Temple and Schur bounds for Ni₃Cu as a three-armed star

Site 1 is Cu²⁺ (s = 1/2); sites 2, 3, 4 are Ni²⁺ (s = 1). H = Σ J Sᵢ·Sⱼ over 3 bonds (model values, cm⁻¹):
J = 40 on 1–4
J = 35 on 1–3
J = 30 on 1–2
Bound E(S), the lowest energy of total spin S, and find the ground state's spin.

Bounds are rounded outwards (lower ones down, upper ones up), and the squared elements w and the terms of Schur's sum are rounded up. Errors and differences come from the printed numbers.

With S(…) summing spins, H is H₀ = 35 S₁·S(2,3,4) plus V = −5 S₁·S₂ + 5 S₁·S₄. If S(2,4) and S(2,3,4) have spins a and b, H₀ has Kambe's levels ε = −17.5 b(b+1) + 17.5 S(S+1) − 13.125. Piece by piece,
  −5 S₁·S₂ ≥ −5×(1/2)×1 = −2.5
  5 S₁·S₄ ≥ −5×(1/2)×(1 + 1) = −5
So V ≥ −2.5 − 5 = −7.5.

By Weyl, a sector's nth level is at least its nth ε − 7.5; ρ is this bound for n = 2. Its first Kambe state has ⟨H⟩ = η ≥ E, where each bond of V adds J × projection factors × the dot product of the groups it joins. V's squared elements w to other states follow from 6j symbols, and only nonzero ones are listed. Temple gives E ≥ η − Σw/(ρ − η) if η < ρ. The Schur complement gives E ≥ L if L < ρ and Σ w/(ε − 7.5 − L) ≤ η − L.

S = 5/2, 3 multiplets: (a, b) = (2, 3) at ε = −70, (1, 2) at 35, (2, 2) at 35.
  η = −70 − 5×(1/3)×(−2) + 5×(1/3)×(−2) = −70, and ρ = 27.5.
  To (1, 2) at 35: w = (−5 − 5)²×7/24 < 29.1667
  Temple: E ≥ −70 − 29.1667/97.5 ≥ −70.300.
  Schur: L = −70.299 works, as 29.1667/97.799 ≤ 0.298232 ≤ 0.299.

S = 3/2, 5 multiplets: (a, b) = (1, 2) at ε = −52.5, (2, 2) at −52.5, (0, 1) at 17.5, (1, 1) at 17.5, …
  η = −52.5 − 5×(1/4)×(−3/2) + 5×(1/4)×(−3/2) = −52.5. The lowest ε is degenerate, so Weyl's E ≥ −60 stands.

Diagonalization certifies −70.27710 ≤ E(5/2) ≤ −70.27709. Errors from that upper end, relative to η − E ≈ −70 + 70.27709 = 0.27709, with Schur and Ritz keeping the lowest Kambe states exactly:
  Weyl: ≥ −77.5 (2607%)
  Temple: ≥ −70.300 (8.3%)
  1 state: ≥ −70.299 (7.9%), ≤ −70 (100%)
Second-order perturbation theory, −70 − 29.1667/105 ≈ −70.27778, is too low by 0.25% of η − E.

For other spins Weyl gives E(1/2) ≥ −42.5 from (0, 1), E(7/2) ≥ 45 from (2, 3). So S = 5/2 is lowest, by between −60 + 70.27709 = 10.27709 and −52.5 + 70.2771 = 17.7771 cm⁻¹.